One electron in Li₂H₄⁹⁺, with neighbouring nuclei 0.5 bohr apart

Nuclei of charges 3, 3, 1, 1, 1 and 1 are fixed at the corners ±x, ±y and ±z of a regular octahedron of edge 0.5 bohr. In atomic units and in the continuum, an electron has h = −∇²/2 − Σ Zₖ/rₖ. Bound its lowest level E.

Final and intermediate bounds are rounded outwards (lower ones down, upper ones up), with their coefficients and those of P rounded in the safe direction and distances between nuclei down. Gaps come from the printed bounds.

1. The united atom. With kinetic shares 3/10, 3/10, 1/10, 1/10, 1/10, 1/10, h is an average of atoms of charge 10, so E ≥ −10²/2 = −50.

2. One function on each nucleus. With K = (κ² − ∇²)/2, each 1/rₖ is K/κ on e^(−κrₖ) and at most K/(2κ) on its K-orthogonal complement (Coulomb Sturmians). In K's inner product their normalized overlap is S = (1 + κd)e^(−κd) at distance d. So h's nth level is at least −κ²/2 if Σ Zₖ + λₙ ≤ 2κ, where λₙ is the nth largest eigenvalue of SₖₗZₗ.
At κ = 6.72, S is at most 0.1515 (d = 0.5) and 0.0497 (d = 0.5√2), and λ₁ is at most the largest row sum with the weights 1, 1, 0.44, 0.44, 0.44, 0.44:
nuclei 1 and 2: 3 + 1.76·0.1515 + 3·0.0497 ≤ 3.416
nuclei 3, 4, 5 and 6: 1 + (6.88·0.1515 + 0.44·0.0497)/0.44 ≤ 3.419
As 10 + 3.419 ≤ 2·6.72, E ≥ −6.72²/2 ≥ −22.58.

3. Sharing between pairs of nuclei. Take a charge 3 from each end of 1–2 and a charge 1 from each end of 3–4, 5–6, and share the kinetic energy in proportion to charge. That makes h an average of diatomics h′ with charges 5 and 5. Rounding a length down only lowers the lowest level of h′ (Lieb and Simon). Let R be a diatomic's length, and r₁ and r₂ the distances to its ends. Put ξ = (r₁ + r₂)/R, η = (r₂ − r₁)/R, x = η² and ψ = (ξ + c)^σ·e^(−pξ)P(x), with σ = 10R/(2p) − 1. Then h′ψ/ψ + 2p²/R² = (GP/P − f)/(2r₁r₂), where y = 1/(ξ + c),
f = σ[2pc + σ + 1 − 2(p(c² − 1) + cσ)y + (σ − 1)(c² − 1)y²] and GP = (1 − x)(p²P − 2P′ − 4xP″) + 4xP′.
By Barta's inequality, P > 0 and GP ≥ P·max f prove that h′ is at least −2p²/R². P comes from the power series, and a polynomial is nonnegative on [0, 1] if its coefficients' running sums are.
R = 0.707, p = 2.3: σ = 7.07/4.6 − 1 ≈ 0.53696, and c = 0.895 gives f ≤ 3.036 − 0.024y + 0.050y² ≤ 3.038 for 0 < y ≤ 1/1.895. P = 1 + 1.12x + 0.33x² + 0.04x³ has GP − 3.038P = 0.012 − 0.00776x + 0.21836x² + 0.02438x³ − 0.2116x⁴, with running sums 0.012, 0.00424, 0.2226, 0.24698, 0.03538. So h′ ≥ −2·2.3²/0.707² ≥ −21.17.
R = 0.707, p = 2.3: σ = 7.07/4.6 − 1 ≈ 0.53696, and c = 0.895 gives f ≤ 3.036 − 0.024y + 0.050y² ≤ 3.038 for 0 < y ≤ 1/1.895. P = 1 + 1.12x + 0.33x² + 0.04x³ has GP − 3.038P = 0.012 − 0.00776x + 0.21836x² + 0.02438x³ − 0.2116x⁴, with running sums 0.012, 0.00424, 0.2226, 0.24698, 0.03538. So h′ ≥ −2·2.3²/0.707² ≥ −21.17.
Hence E ≥ −0.6·21.17 − 0.4·21.17 = −21.17.

4. A trial state. Put (3 + 3s + s²)e^(−s) at the centre of charge, with s = 6.4r. Its kinetic energy is (3/22)·6.4², and its potential is 6.4·v(s), with v = 1/s − (1/s + 148/99 + 98s/99 + 4s²/11 + 2s³/27 + 2s⁴/297)e^(−2s).
Charge 10 at distance 0.5√(1/2): s ≤ 2.2628 and v ≥ 0.36533.
So E ≤ (3/22)·6.4² − 6.4·(10·0.36533) ≤ −17.79.

Result: −21.17 ≤ E ≤ −17.79. Relative to the trial state's total binding, 17.79, the gaps are 181% (united atom), 26.9% (Sturmians) and 19.0% (pairs of nuclei). A Gaussian basis gives −18.42 (uncertified), 2.75 above the lower bound and 0.63 below the upper. The nuclei repel by 28/0.5 + 11/(0.5√2) ≥ 71.55, so the total is at least 50.38, above the −9/2 of separated nuclei.

Second case. Nuclei of charges 3, 3, 1, 1, 1 and 1 are fixed at the corners ±x, ±y and ±z of a regular octahedron of edge 0.8 bohr.

1. The united atom. As in the last case.

2. One function on each nucleus.
At κ = 6.54, S is at most 0.0333 (d = 0.8) and 0.0052 (d = 0.8√2), and λ₁ is at most the largest row sum with the weights 1, 1, 0.1, 0.1, 0.1, 0.1:
nuclei 1 and 2: 3 + 0.4·0.0333 + 3·0.0052 ≤ 3.029
nuclei 3, 4, 5 and 6: 1 + (6.2·0.0333 + 0.1·0.0052)/0.1 ≤ 3.070
As 10 + 3.070 ≤ 2·6.54, E ≥ −6.54²/2 ≥ −21.39.

3. Sharing between pairs of nuclei. Take a charge 3 from each end of 1–2 and a charge 1 from each end of 3–4, 5–6, and share the kinetic energy in proportion to charge. That makes h an average of diatomics h′ with charges 5 and 5. Rounding a length down only lowers the lowest level of h′ (Lieb and Simon).
R = 1.13, p = 3.33: σ = 11.3/6.66 − 1 ≈ 0.69670, and c = 0.9 gives f ≤ 5.359 + 0.008y + 0.041y² ≤ 5.375 for 0 < y ≤ 1/1.9. P = 1 + 2.856x + 1.863x² + 0.541x³ + 0.092x⁴ has GP − 5.375P = 0.0019 + 0.0099984x + 0.0050973x² + 0.0025992x³ + 1.1505839x⁴ − 1.0201788x⁵, with running sums 0.0019, 0.0118984, 0.0169957, 0.0195949, 1.1701788, 0.15. So h′ ≥ −2·3.33²/1.13² ≥ −17.37.
R = 1.13, p = 3.33: σ = 11.3/6.66 − 1 ≈ 0.69670, and c = 0.9 gives f ≤ 5.359 + 0.008y + 0.041y² ≤ 5.375 for 0 < y ≤ 1/1.9. P = 1 + 2.856x + 1.863x² + 0.541x³ + 0.092x⁴ has GP − 5.375P = 0.0019 + 0.0099984x + 0.0050973x² + 0.0025992x³ + 1.1505839x⁴ − 1.0201788x⁵, with running sums 0.0019, 0.0118984, 0.0169957, 0.0195949, 1.1701788, 0.15. So h′ ≥ −2·3.33²/1.13² ≥ −17.37.
Hence E ≥ −0.6·17.37 − 0.4·17.37 = −17.37.

4. A ball around each nucleus. For any vector field F, −∇² ≥ div F − F². Take F outward, of size Z(1 − x²) with x = r/a, in disjoint balls of radius a, and zero outside. In a ball that leaves the potential −W, with W ≤ Z²(1 − x²)²/2 + 2Zx/a + Σ Zₖ/(dₖ − ax), summed over the other nuclei at distances dₖ. That sum is convex, so it lies below its chord. The resulting quartic is convex for x ≥ 0.6, and below that x² − x⁴/2 ≥ 0.82x². Outside the balls the attraction is harmonic, so it peaks on a surface, where it's below W. Hence E ≥ −max W.
Nuclei 1 and 2, a = 0.44: the chord runs from 4/0.8 + 3/1.131 ≤ 7.653 to 4/0.36 + 3/0.691 ≤ 15.46, so
W ≤ 12.153 + 21.45x − 9x² + 9x⁴/2 ≤ max(12.153 + 0.6·21.45 − 0.36·7.38, 29.103) ≤ 29.11.
Nuclei 3, 4, 5 and 6, a = 0.36: the chord runs from 8/0.8 + 1/1.131 ≤ 10.89 to 8/0.44 + 1/0.771 ≤ 19.48, so
W ≤ 11.39 + 14.15x − x² + x⁴/2 ≤ max(11.39 + 0.6·14.15 − 0.36·0.82, 25.04) = 25.04.
So E ≥ −29.11.

5. A trial state. Put (3 + 3s + s²)e^(−s) at the centre of charge, with s = 4.6r. Its kinetic energy is (3/22)·4.6², and its potential is 4.6·v(s), with v = 1/s − (1/s + 148/99 + 98s/99 + 4s²/11 + 2s³/27 + 2s⁴/297)e^(−2s).
Charge 10 at distance 0.8√(1/2): s ≤ 2.6022 and v ≥ 0.33743.
So E ≤ (3/22)·4.6² − 4.6·(10·0.33743) ≤ −12.63.

Result: −17.37 ≤ E ≤ −12.63. Relative to the trial state's total binding, 12.63, the gaps are 296% (united atom), 69.4% (Sturmians), 37.5% (pairs of nuclei) and 130% (balls). A Gaussian basis gives −13.42 (uncertified). The nuclei repel by 28/0.8 + 11/(0.8√2) ≥ 44.72, so the total is at least 27.35, above the −9/2 of separated nuclei.

Third case. Nuclei of charges 3, 3, 1, 1, 1 and 1 are fixed at the corners ±x, ±y and ±z of a regular octahedron of edge 1.65 bohr.

1. The united atom. As in the last case.

2. One function on each nucleus.
At κ = 6.51, S is at most 0.0003 (d = 1.65) and 0.0001 (d = 1.65√2), and λ₁ is at most the largest row sum with the weights 1, 1, 0.01, 0.01, 0.01, 0.01:
nuclei 1 and 2: 3 + 0.04·0.0003 + 3·0.0001 ≤ 3.001
nuclei 3, 4, 5 and 6: 1 + (6.02·0.0003 + 0.01·0.0001)/0.01 ≤ 1.181
As 10 + 3.001 ≤ 2·6.51, E ≥ −6.51²/2 ≥ −21.191.

3. A ball around each nucleus.
Nuclei 1 and 2, a = 0.825: the chord runs from 4/1.65 + 3/2.333 ≤ 3.711 to 4/0.825 + 3/1.508 ≤ 6.838, so
W ≤ 8.211 + 10.40x − 9x² + 9x⁴/2 ≤ max(8.211 + 0.6·10.40 − 0.36·7.38, 14.111) = 14.111.
Nuclei 3, 4, 5 and 6, a = 0.825: the chord runs from 8/1.65 + 1/2.333 ≤ 5.278 to 8/0.825 + 1/1.508 ≤ 10.37, so
W ≤ 5.778 + 7.517x − x² + x⁴/2 ≤ max(5.778 + 0.6·7.517 − 0.36·0.82, 12.795) = 12.795.
So E ≥ −14.111.

4. A trial state. Put e^(−s) at nucleus 1, with s = 3r. Its kinetic energy is (1/2)·3², and its potential is 3·v(s), with v = 1/s − (1/s + 1)e^(−2s).
Charge 3 at the centre: v = 1.
Charge 4 at distance 1.65: s = 4.95 and v ≥ 0.20195.
Charge 3 at distance 1.65√2: s ≤ 7.0004 and v ≥ 0.14284.
So E ≤ (1/2)·3² − 3·(3 + 4·0.20195 + 3·0.14284) ≤ −8.208.

Result: −14.111 ≤ E ≤ −8.208. Relative to the trial state's total binding, 8.208, the gaps are 509% (united atom), 158% (Sturmians) and 71.9% (balls). The nuclei repel by 28/1.65 + 11/(1.65√2) ≥ 21.683, so the total is at least 7.572, above the −9/2 of separated nuclei.